Closed-form bounds for 1-phenylnaphthalene in the Hubbard model

The molecule is C₁₆H₁₂, with the SMILES c1ccc(-c2cccc3ccccc23)cc1. Its 16 carbons, numbered in that order, have one π orbital each, and the 18 bonds are 1–2–…–14, 15–16, 1–16, 4–15, 5–14 and 9–14. The Hamiltonian is H = −t Σ hᵢⱼ + U Σ nᵢ↑nᵢ↓, where hᵢⱼ = Σσ (c†ᵢσ cⱼσ + h.c.) hops along a bond. Here t = 1 and U = 8, so energies are in units of t.

We bracket E₀, the lowest energy of this finite lattice model with 16 π electrons, from the bond graph and its spectrum. Working figures are rounded, while bounds come from interval arithmetic.

Bounds are rounded outwards (lower ones down, upper ones up), and working figures to the nearest. Gaps and percentages come from the printed bounds.

The graph is bipartite, with the eight atoms 1, 3, 5, 7, 9, 11, 13 and 15 on one sublattice and eight on the other, so by Lieb's theorem the ground state has spin 0. Its adjacency matrix A has no zero eigenvalues, and the eigenvalues are ±x, where y = x² solves y⁸ − 18y⁷ + 129y⁶ − 479y⁵ + 1006y⁴ − 1221y³ + 832y² − 286y + 36 = 0. So x = 2.41295, 2.05507, 1.63749, 1.41421, 1 (three times) and 0.52250. Dropping the repulsion gives E₀ ≥ −2Σx ≥ −22.085.

Langer and Mattis's bound splits H − 32 by spin, into two copies of Tσ + 2Σsᵢ(nᵢσ − ½), where Tσ is one spin's hopping and sᵢ = 2nᵢ,−σ − 1 = ±1 is conserved. With s the diagonal matrix of those signs, each is at least −½tr√(A² + 4 − 2(As + sA)). Changing sign on one sublattice reverses only the last term, so by concavity it can be dropped:
E₀ ≥ 32 − tr√(A² + 4) ≈ 32 − 2(3.1341 + 2.8676 + 2.5848 + 2.4495 + 3×2.2361 + 2.0671) = −7.6228, and the certified bound is E₀ ≥ −7.623.

Counting closed walks avoids the eigenvalues. From tr A² = 36, Jensen's inequality gives E₀ ≥ 32 − 16√(9/4 + 4) ≥ −8.000. The graph has 18 bonds, 24 two-bond paths, 33 three-bond paths, four three-armed stars and three 6-cycles, so tr A⁴ = 2×18 + 4×24 = 132 and tr A⁶ = 2×18 + 12×24 + 6×33 + 12×4 + 12×3 = 606. The Gauss rule with these moments of y = x² has nodes at the roots of 34y² − 206y + 183, 1.0813 and 4.9775, with weights 11.2008 and 4.7992. It can only overestimate √(y + 4), whose fourth derivative is negative, so E₀ ≥ −7.629, which recovers 98% of the 0.377 that Jensen lost.

For upper bounds, let the two spins fill the negative levels of −A with opposite staggered potentials ±Δ. At Δ = 3.7, with ω = √(x² + Δ²), each eigenvalue ±x contributes −x²/ω to the hopping energy and Δ/ω to the total staggered moment.

x | eigenvalues | ω | x²/ω | Δ/ω
2.41295 | 2 | 4.41728 | 1.31808 | 0.83762
2.05507 | 2 | 4.23241 | 0.99785 | 0.87421
1.63749 | 2 | 4.04616 | 0.66270 | 0.91445
1.41421 | 2 | 3.96106 | 0.50491 | 0.93409
1.00000 | 6 | 3.83275 | 0.26091 | 0.96536
0.52250 | 2 | 3.73671 | 0.07306 | 0.99018

The hopping energy is −8.67866, and the moment per atom is m = 0.930829. Each atom's double occupancy is (1 − mᵢ²)/4, and uneven moments only lower the total, so this spin-density wave's repulsion is at most 32(1 − m²) ≈ 4.27384, and E₀ ≤ −4.404. A self-consistent unrestricted determinant reaches −4.409, with |n↑ − n↓| = 0.94 (1, 2, 3, 6, 7, 8, 10, 11, 12, 13, 15, 16) and 0.91 (4, 5, 9, 14) on the atoms in brackets.

A product of singlets puts the six-electron ground state on the hexagons {1, 2, 3, 4, 15, 16} and {5, 6, 7, 8, 9, 14} (at most −2.0481 each) and the two-electron one on 10–11 and 12–13 (4 − √20 = −0.4721 each). The other four bonds average to zero, so E₀ ≤ −5.040.

With the product of singlets, −7.623 ≤ E₀ ≤ −5.040, a gap of 51% of that state's binding energy from separate atoms. The ground state is also a trial state at any other U′, with energy E₀ + (U′ − 8)D, where D = Σ⟨nᵢ↑nᵢ↓⟩. Langer and Mattis's bound is −12.651 at U′ = 3.5 and −3.114 at U′ = 22.5, so (−3.114 + 5.040)/14.5 ≤ D ≤ (−5.040 + 12.651)/4.5. The mean double occupancy D/16 therefore lies between 0.008 and 0.106.